Nucleation of superconductivity at a surface in a reversing magnetic field

The linearized Ginzburg–Landau operator H = −∂²/∂x² + (−i∂/∂y − A(x))² acts in the continuum half-plane, with ∂ψ/∂x = ½ψ at x = 0. The field B = A′ is −1 for 0 < x < 2, −0.5 for 2 < x < 3 and 1 for x > 3, and A(0) = 0. Enclose E, the bottom of the spectrum.

Bounds are rounded outwards (lower ones down, upper ones up), and the least values of G and the parabolas' minima are rounded down. Gaps come from the printed numbers.

Here A = −x, −½x − 1 and x − 5.5 in turn. For ψ = e^(iky)f(x), the potential for f is (A − k)², with lowest level E(k).

From above, take f = 11 + 20x − 4x² on 0 < x < 5.5, and 0 elsewhere.
x | ∫f² | ∫f′² | ∫Af² | ∫A²f²
0 to 2 | 7082/5 | 992/3 | −1810 | 93288/35
2 to 3 | 6361/5 | 16/3 | −57249/20 | 905327/140
3 to 5.5 | 2875/2 | 1720/3 | −60625/24 | 270625/56
The best k is ⟨A⟩ ≈ −1.74462, with energy 0.2204 + 3.3845 − 3.0437 + 0.0147 (the last from the boundary), so E ≤ 0.576.

At k = −1.9, for any continuous F, expanding ∫(f′ + Ff)² ≥ 0 bounds E(k) by the least of G = F′ − F² + (A + 1.9)².
x | F | G | least
0 to 0.5 | −0.5 − 0.8x | 2.56 − 4.6x + 0.36x² | 0.350
0.5 to 1 | −1 + 0.2x | 2.81 − 3.4x + 0.96x² | 0.370
1 to 1.5 | −1.32 + 0.52x | 2.3876 − 2.4272x + 0.7296x² | 0.388
1.5 to 2 | −1.32 + 0.52x | 2.3876 − 2.4272x + 0.7296x² | 0.368
2 to 2.5 | −1.16 + 0.44x | −0.0956 + 0.1208x + 0.0564x² | 0.371
2.5 to 3 | −0.66 + 0.24x | 0.6144 − 0.5832x + 0.1924x² | 0.358
3 to 3.5 | −1.26 + 0.44x | 11.8124 − 6.0912x + 0.8064x² | 0.371
3.5 to 4 | −1.54 + 0.52x | 11.1084 − 5.5984x + 0.7296x² | 0.368
4 to 4.5 | −1.54 + 0.52x | 11.1084 − 5.5984x + 0.7296x² | 0.388
above 4.5 | −3.7 + x | 0.27 + 0.2x | 1.170
The boundary term has the right sign, as F(0) = −0.5 ≥ −0.5, so E(−1.9) ≥ 0.350, against an uncertified estimate of 0.512.

Outside −5 ≤ k ≤ 2.5, |A − k| ≥ 2.5 for 0 ≤ x ≤ 3. Any zero of A − k then has 2.5 magnetic lengths of uniform field on each side. Cut out with Neumann ends, that oscillator starts above 0.98|B|, and the potential is higher everywhere else, so E(k) ≥ 0.98. In between, E(k) − k² is a minimum of functions linear in k, so it's concave and lies above its chords. Fine step potentials bound E(k) at each node:
k | E(k) ≥ | parabola below E back to the last node (rounded) | its minimum
−5 | 8.762 | – | –
−2.6 | 0.879 | k² + 4.3154k + 5.3391 | 0.879 at −2.6
−2 | 0.520 | k² + 4.0017k + 4.5233 | 0.519 at −2.00
−1.89 | 0.511 | k² + 3.8082k + 4.1364 | 0.510 at −1.90
−1.8 | 0.515 | k² + 3.7344k + 3.9970 | 0.510 at −1.867
−1.6 | 0.552 | k² + 3.5850k + 3.7280 | 0.514 at −1.79
−1 | 0.760 | k² + 2.9467k + 2.7067 | 0.535 at −1.47
−0.2 | 0.998 | k² + 1.4975k + 1.2575 | 0.696 at −0.75
0.7 | 0.999 | k² − 0.4989k + 0.8582 | 0.795 at 0.25
1.6 | 0.999 | k² − 2.3000k + 2.1190 | 0.796 at 1.15
2.5 | 0.999 | k² − 4.1000k + 4.9990 | 0.796 at 2.05
The weakest stretch, −1.89 to −1.8, gives E ≥ 0.510.

Finite elements at k = −1.88 give E ≤ 0.511883. Adding nodes where the bound is weakest, with each E(k) bounded to five places:
nodes | weakest k | lower | gap/max abs(B) | seconds
2 | −0.73 | −9.5 | 10 | 0.4
4 | −2.00 | −0.24 | 0.75 | 0.7
7 | −1.62 | 0.37 | 0.14 | 1
11 | −1.87 | 0.51127 | 6.1e-4 | 2
13 | −1.88 | 0.511794 | 8.9e-5 | 2
With 13 nodes, the parabolas stay above the unrounded upper bound outside [−1.89, −1.8], so any minimizing k lies there.

At k = −1.88, ⟨x⟩ ≈ 2.69, ⟨(A − k)²⟩ ≈ 0.254 and E″ ≈ 1.2, and the regions hold 0.2538, 0.3632 and 0.3830 of the state (uncertified). The band dips at least 0.488 below the bulk Landau level 1.